The order of the levels of a one-electron model of Mg

In the continuum in three dimensions, H = −½∇² + V(r) in atomic units, with V(r) = −(1 + 11/(1 + 2(e^(1.4r) − 1)))/r. The parameters are round model values. A level's label starts with its number of radial nodes plus ℓ + 1. In what order do the bound levels come, as 12 spin-½ particles fill them, and how short a proof does each step have?

Bounds are rounded outwards (lower ones down, upper ones up), and each staircase's heights away from the curve that it bounds, sometimes with an extra margin. Gaps between levels come from the printed numbers.

At a fixed energy ε, w = √r times the radial function obeys w″ = Qw in the variable ln r, with Q = (ℓ + ½)² + 2r²(V − ε). By Sturm's theorem its zeros count the sector's levels below ε, and raising Q can only remove zeros. So a staircase above Q can prove that one level is below ε, and a staircase below Q that the next is above. The table lists consecutive levels from a validated integration, with the running number of states. It then gives the gap to the next level, between the middles of their intervals and relative to the lower one's binding energy, a separating ε, and the fewest steps found for the two staircases, with at most 60 each and round radii.

level | E between | states | gap | ε | steps
1s | −47.44 and −47.43 | 2 | 93% | −17 | 5 + 4
2s | −3.454 and −3.453 | 4 | 34% | −2.6 | 29 + 29
2p | −2.297 and −2.296 | 10 | 88% | −0.9 | 7 + 8
3s | −0.2698 and −0.2697 | 12 | 48% | −0.18 | 18 + 14
3p | −0.1399 and −0.1398 | 18 | 39% | −0.11 | 10 + 15
4s | −0.08569 and −0.08568 | 20 | 31% | −0.07 | 19 + 12
4p | −0.05887 and −0.05886 | 26 | 3.9% | – | none found
3d | −0.05659 and −0.05658 | 36 | 25% | −0.052 | 12 + 18
5s | −0.04263 and −0.04262 | 38 | – | – | –
In this model the 12 particles close the 3s shell, at least 0.129 below 3p.

Two of these pairs of staircases are written out below. On a step of height ±k², let a be k times its length in ln r. Then y = w′/w becomes k(y + k tanh a)/(k + y tanh a) for +k², and k(y − k tan a)/(k + y tan a) for −k². A finite first step starts w at y = k, and the last step adds a zero if it's entered with y < −k. A wall is an infinitely high step, which starts w at zero or ends the count. Each row gives the radius where a step ends, its height (proved in interval arithmetic), a, the new y and the zeros so far. The proof itself uses unrounded a and y.

For 3s < −0.18, Q = 0.25 − 2r + 0.36r² − 22r/(2e^(1.4r) − 1), and a staircase above Q must give at least three zeros:
r | height | a | y | zeros
0.0086 | 0.26 | – | 0.5099 | 0
0.0185 | 0.05 | 0.1713 | 0.3950 | 0
0.03 | −0.17 | 0.1993 | 0.2612 | 0
0.043 | −0.41 | 0.2305 | 0.1012 | 0
0.059 | −0.67 | 0.2589 | −0.1119 | 0
0.08 | −0.97 | 0.2999 | −0.4316 | 0
0.11 | −1.33 | 0.3673 | −1.023 | 0
0.29 | −1.78 | 1.293 | 3.375 | 1
0.43 | −3.48 | 0.7348 | 0.6411 | 1
1.45 | −4.11 | 2.464 | 3.046 | 2
2.15 | −3.58 | 0.7453 | 0.5230 | 2
2.8 | −3.14 | 0.4681 | −0.3244 | 2
3.6 | −2.54 | 0.4005 | −1.093 | 2
4.4 | −1.68 | 0.2601 | −1.855 | 2
5.3 | −0.27 | 0.09670 | −2.914 | 2
6.7 | 3.01 | 0.4067 | −6.375 | 2
11 | 21.82 | 2.316 | 5.301 | 3
∞ | wall | – | – | 3

For 3p > −0.18, Q = 2.25 − 2r + 0.36r² − 22r/(2e^(1.4r) − 1), and a staircase below Q must give at most one zero:
r | height | a | y | zeros
0.07 | 0.83 | – | 0.9110 | 0
0.11 | 0.21 | 0.2071 | 0.7145 | 0
0.155 | −0.35 | 0.2029 | 0.4748 | 0
0.2 | −0.81 | 0.2294 | 0.2357 | 0
0.255 | −1.26 | 0.2727 | −0.07394 | 0
0.32 | −1.66 | 0.2925 | −0.4701 | 0
0.42 | −2.08 | 0.3922 | −1.233 | 0
1.55 | −2.56 | 2.089 | 0.6687 | 1
2.1 | −2.05 | 0.4348 | 0.003036 | 1
2.75 | −1.62 | 0.3432 | −0.4514 | 1
3.8 | −1.18 | 0.3513 | −1.002 | 1
5.1 | −0.36 | 0.1765 | −1.580 | 1
7.1 | 1.36 | 0.3858 | −2.295 | 1
∞ | 6.19 | – | k ≈ 2.488 | 1

For 3p < −0.11, Q = 2.25 − 2r + 0.22r² − 22r/(2e^(1.4r) − 1), and a staircase above Q must give at least two zeros:
r | height | a | y | zeros
0.087 | 2.26 | – | 1.503 | 0
0.155 | 0.56 | 0.4322 | 0.9946 | 0
0.23 | −0.35 | 0.2335 | 0.6100 | 0
0.32 | −1.07 | 0.3416 | 0.2002 | 0
0.46 | −1.67 | 0.4690 | −0.4215 | 0
5.2 | −2.21 | 3.605 | −1.357 | 1
6.7 | −1.28 | 0.2867 | −2.617 | 1
8.8 | 1.69 | 0.3544 | −6.900 | 1
14.5 | 19.51 | 2.206 | 4.934 | 2
∞ | wall | – | – | 2

For 4s > −0.11, Q = 0.25 − 2r + 0.22r² − 22r/(2e^(1.4r) − 1), and a staircase below Q must give at most three zeros:
r | height | a | y | zeros
0.0046 | 0.14 | – | 0.3742 | 0
0.012 | −0.03 | 0.1661 | 0.2534 | 0
0.0215 | −0.24 | 0.2857 | 0.09505 | 0
0.033 | −0.48 | 0.2968 | −0.1122 | 0
0.047 | −0.76 | 0.3083 | −0.4064 | 0
0.069 | −1.15 | 0.4118 | −1.048 | 0
0.105 | −1.72 | 0.5506 | −3.640 | 0
0.285 | −3.47 | 1.860 | 0.3463 | 1
0.41 | −4.07 | 0.7337 | −1.275 | 1
1.5 | −4.65 | 2.797 | −0.4134 | 2
6.6 | −4.41 | 3.111 | −0.3479 | 3
8.2 | −3.38 | 0.3991 | −1.221 | 3
10 | −1.36 | 0.2314 | −1.985 | 3
13 | 2.24 | 0.3927 | −2.826 | 3
∞ | 11.42 | – | k ≈ 3.379 | 3